The hyperfine ground state of a donor with 29 nuclei

A spin 1/2, S₁, has H = Σ A S₁·I (model values, MHz) with 1 × ²⁰⁹Bi (I = 9/2, A = 50), 4 × ²⁹Si (I = 1/2, A = 40) and 24 × ²⁹Si (I = 1/2, A = 1). Bound the lowest energy E₀.

Bounds are rounded outwards (lower ones down, upper ones up), term by term in the sums for δ. Errors come from the printed bounds.

E₀ is at least the sum of the minima of H's parts, and for spins a ≤ b a dot product lies between −a(b+1) and ab. Nucleus by nucleus, E₀ ≥ −50×(1/2)×(9/2 + 1) − 4×40×(1/2)×(1/2 + 1) − 24×1×(1/2)×(1/2 + 1) = −275.5.

Call the groups' total spins S₂ to S₄. A star of bonds has no sign problem, so by Perron–Frobenius the ground state has each at its largest size, K = 9/2 for S₂, 4×1/2 = 2 for S₃ and 24×1/2 = 12 for S₄. Lieb–Mattis gives its total spin, S = |9/2 + 2 + 12 − 1/2| = 18. The collinear state gives E₀ ≤ −(1/2)×(50×9/2 + 40×2 + 1×12) = −158.5, and group by group E₀ ≥ −50×(1/2)×(9/2 + 1) − 40×(1/2)×(2 + 1) − 1×(1/2)×(12 + 1) = −204.

Slice the couplings into nested layers, each with one coupling to a sum of spins S(…):
  10 S₁·S₂ ≥ −10×(1/2)×(9/2 + 1) = −27.5
  39 S₁·S(2,3) ≥ −39×(1/2)×(13/2 + 1) = −146.25
  S₁·S(2,3,4) ≥ −1×(1/2)×(37/2 + 1) = −9.75
So E₀ ≥ −183.5.

For spin 1/2 and A > 0 the ground state has every group up and the central spin down, mixed with single flip-flops. Its energy is −ΣAK/2 − δ, where the secular equation reads δ = Σ A²K/(2ΣAK + 2δ − A). Here 2ΣAK = 634 and A²K = 50²×9/2 = 11250, 40²×2 = 3200, 1²×12 = 12. The right side falls with δ, so upper and lower bounds alternate, starting from half the largest A:
  δ ≤ 25 gives δ ≥ 11250/634 + 3200/644 + 12/683 ≥ 17.74 + 4.96 + 0.01 = 22.71
  δ ≥ 22.71 gives δ ≤ 11250/629.42 + 3200/639.42 + 12/678.42 ≤ 17.88 + 5.01 + 0.02 = 22.91
So E₀ ≥ −(634/4 + 22.91) = −181.41, and E₀ ≤ −181.21.

From above, couple spins of sizes a and b to c (a ⊗ b → c), step by step. In a coupled state Sᵢ acts as gᵢS(X) (projection theorem), with g = 1 at first. Joining X to Y adds the energy G times the product S(X)·S(Y), where G = Σ A gᵢgⱼ over the bonds between them:
  Align S(2,3) to 13/2: g = 4/13 for spin 2 and 9/13 for spin 9/2.
  S₁ with S(2,3), 1/2 ⊗ 13/2 → 6: product (42 − 0.75 − 48.75)/2 = −3.75, G = 50×(9/13) + 40×(4/13) = 610/13, energy −4575/26; g scales by (0.75 − 3.75)/42 = −1/14 and 15/14.
  S(1,2,3) with S₄, 6 ⊗ 12 → 18: product (342 − 42 − 156)/2 = 72, G = 1×(−1/14) = −1/14, energy −36/7.
So E₀ ≤ −4575/26 − 36/7 < −181.10, with S = 18.

Diagonalizing 4 states certifies −181.384 ≤ E₀ ≤ −181.383 MHz. Measured from the upper end, and relative to the 22.883 that it gains below the collinear state, the errors are 411% for nuclei, 98.8% for groups, 9.3% for layers, 0.12% for δ's lower bound on E₀ and 1.2% for the coupled state. At total Sᶻ = 18, ⟨Sᶻ⟩ ≈ −0.432 for S₁, 4.447 for S₂, 1.985 for S₃ and 12.000 for S₄.